Proving the ground-state spin of a seven-site cluster with 13 bonds as a hopping varies

The seven sites have one orbital each, and the 13 bonds are 1–2–…–7, 1–4, 1–7, 2–6, 2–7, 3–7, 4–6 and 5–7. The Hamiltonian is H = −t Σ hᵢⱼ + U Σ nᵢ↑nᵢ↓ + V Σ (nᵢ − 1)(nⱼ − 1), where hᵢⱼ = Σσ (c†ᵢσ cⱼσ + h.c.) hops along a bond. Here t = 1, U = 8 and V = 1.5 on the bonds, so energies are in units of t.

Let H(λ) be this Hamiltonian with the hopping on 2–6 multiplied by λ. E(S) is the finite model's lowest energy with five electrons and total spin S. Which spin is lowest at each point of 1.2 ≤ λ ≤ 2.4?

Lower bounds are rounded down, intervals where the spin is proved are rounded inwards, and those that contain a crossing outwards. Percentages come from the printed intervals.

Values on a grid prove nothing in between, but each E is a minimum of functions linear in λ, and so is concave. It therefore lies above the chord through any two lower bounds, between their points, and below the straight line ⟨H(λ)⟩ of any one trial state, whose slope is that state's hopping energy on the scaled bonds per unit λ. The lower bounds below come from verified Cholesky factorizations (the numbers of multiplets are 490 for S = 1/2 and 224 for S = 3/2; 0.6 s in all), and the lines from the lowest state at each point, rounded upwards.

λ | E(1/2) ≥ | line above E(1/2) | E(3/2) ≥ | line above E(3/2) | other spins ≥
1.2 | −6.1457 | −5.8435 − 0.2517λ | −5.9246 | −5.1323 − 0.6602λ | −3.7177
1.8 | −6.3991 | −5.0759 − 0.735λ | −6.3967 | −4.7723 − 0.9023λ | −4.1289
1.82 | −6.4140 | −5.05 − 0.7493λ | −6.4148 | −4.7596 − 0.9093λ | −4.1436
2 | −6.5599 | −4.8195 − 0.8701λ | −6.5840 | −4.6443 − 0.9697λ | −4.2780
2.4 | −6.9536 | −4.3421 − 1.0881λ | −6.9965 | −4.3811 − 1.0897λ | −4.5906

The lines above E(1/2) from λ = 1.2 and 1.8 meet at λ ≈ 1.58825, at a height of −6.2433. The nearest rival chord, under E(3/2), is at −6.2301 there and clears both ends too, so S = 1/2 on that whole interval. Between λ = 1.8 and 1.82, the chord under E(3/2) minus the line −5.0759 − 0.735λ above E(1/2) goes from 0.0022 to −0.0012, which gives S = 1/2 from 1.8 up to 1.812. Between λ = 2 and 1.82, the chord under E(1/2) minus the line −4.6443 − 0.9697λ above E(3/2) goes from 0.0238 to −0.004846, which gives S = 3/2 from 2 down to 1.851. The points were chosen one at a time, each near the middle of a long stretch that was still open. Using every interval's chords and the lines from its two ends, they decide this much:

point added | proved | share of the range left open
1.2 and 2.4 | S = 1/2 on (1.2, 1.54); S = 3/2 on (2.3, 2.4) | 63%
2 | S = 1/2 on (1.2, 1.58); S = 3/2 on (1.95, 2.4) | 31%
1.8 | S = 1/2 on (1.2, 1.81); S = 3/2 on (1.828, 2.4) | 1.5%
1.82 | S = 1/2 on (1.2, 1.813); S = 3/2 on (1.817, 2.4) | 0.33%

The doublet and the quartet cross somewhere in 1.813 ≤ λ ≤ 1.817. At λ = 1.82 their lines' slopes are −0.7493 and −0.9093, so raising λ favours the quartet.